The saturation field of the spin-1 XXZ bond-alternating chain with single-ion anisotropy

Each cell n ∈ ℤ has spins aₙ and bₙ of length 1 (ħ = 1), and

H = H₀ − h Sᶻ_total, with H₀ = Σₙ [aˣₙbˣₙ + aʸₙbʸₙ + 2 aᶻₙbᶻₙ − 1.5 (bˣₙaˣₙ₊₁ + bʸₙaʸₙ₊₁) − 3 bᶻₙaᶻₙ₊₁ − 0.5 [(aᶻₙ)² + (bᶻₙ)²]].

Bracket h_sat, the least h at which the polarized state is a ground state.

Bounds, and their ratios to the one-magnon threshold h₁, are rounded outwards (lower ones down, upper ones up). Those ratios and the excesses come from the printed numbers.

The polarized state has ⟨H₀⟩ = 2 × 1 − 3 × 1 − 2 × 0.5 × 1 = −2 per cell. A magnon (one spin lowered by a step) of momentum k costs an eigenvalue of h + T, where the Hermitian matrix T has

T_aa = 1.5, T_bb = 1.5, T_ab = 1 − 1.5 e^(−ik).

With u = cos k, det(h + T) = h² + 3h + 3u − 1. This is (h + 1)(h + 2) at k = 0 and (h − 1)(h + 4) at k = π. Over all k, the largest root in h occurs at k = π. Below it a magnon lowers the energy, so h_sat ≥ h₁ = 1, where det(h + T) = 3(u + 1).

For each spin let ν = s − Sᶻ and β = S⁺/√(2s). Then, summing the quadratic form over sites, H = const + β†(h + T)β + V, with

V = Σₙ [2 ν(aₙ)ν(bₙ) − 3 ν(bₙ)ν(aₙ₊₁) + (h + 0.5) ν(aₙ)(ν(aₙ) − 1)/2 + (h + 0.5) ν(bₙ)(ν(bₙ) − 1)/2].

At h = 1, with |A|² = A†A, β†(h + T)β = Σₙ [(1/2) |a⁺ₙ + b⁺ₙ|² + (3/4) |b⁺ₙ − a⁺ₙ₊₁|²]. Magnons attract through ν(bₙ)ν(aₙ₊₁), so h₁ might not suffice.

N magnons that change H₀ by E prove h_sat ≥ −E/N. A site named twice is lowered twice. Each row below limits the span from the first magnon to the last, in sites ordered a₁, b₁, a₂, …, which cramps the larger N.

N | greatest span | states | momentum | mean span | h_sat ≥ | above h₁?
2 | 48 | 98 | 0 | 1.8 | 1.09343 | yes
3 | 24 | 648 | π | 1.1 | 1.46307 | yes
4 | 12 | 860 | 0 | 1.0 | 2.05947 | yes
5 | 8 | 756 | π | 5.3 | 1.80024 | yes
6 | 6 | 432 | 0 | 4.9 | 1.67831 | yes

The four magnons favour b₁b₁a₂a₂ (97%), a₁b₁a₂a₂ (1.4%) and b₁b₁a₂b₂ (1.4%), with the rest spread over other configurations.

From above, H is the sum of the translates of

K = aˣ₁bˣ₁ + aʸ₁bʸ₁ + 2 aᶻ₁bᶻ₁ − (3/2) (bˣ₁aˣ₂ + bʸ₁aʸ₂) − 3 bᶻ₁aᶻ₂ − (1/4) [(aᶻ₁)² + (aᶻ₂)²] − (1/2) (bᶻ₁)² − h[(1/2) (aᶻ₁ + aᶻ₂) + bᶻ₁],

whose polarized state lies below all its states with 1, 2, 3 and 4 magnons beyond h ≈ 3.902, 4.135, 1.177 and 1.406 respectively (no larger number needs more than the highest of these), so h_sat ≤ 4.135. Longer runs of sites, and added terms that cancel between translates, give these upper bounds:

best cluster tried of each length | equal shares | best terms added | excess over 2.05947 | time
a₁b₁a₂ | 4.135 | 2.071 | 0.56% | 0.06 s
b₁…a₃ | 2.855 | 2.0647 | 0.25% | 0.09 s
a₁…a₃ | 3.122 | 2.06025 | 0.038% | 0.3 s
a₁…b₃ | 2.077 | 2.05988 | 0.020% | 1 s

So 2.05947 ≤ h_sat ≤ 2.05988, which is 2.0 to 2.1 times h₁. The lower bound comes from the row with N = 4 and greatest span 12, and the upper from the row a₁…b₃, by separate certificates that are not printed.

With coupling g on (aᶻₙ)² + (bᶻₙ)², and 2, 3 and 4 magnons kept within spans of only 32, 16 and 10 sites, which can understate or hide their binding:

g | h₁ | reached at | from 2 to 4 magnons | best upper bound on a₁…b₃
−0.25 | 1.25 | k = π | 2.0636 (N = 4) | 2.0643
−0.75 | 0.75 | k = π | 2.0558 (N = 4) | 2.0562
−1 | 0.5 | k = π | 2.0527 (N = 4) | 2.0530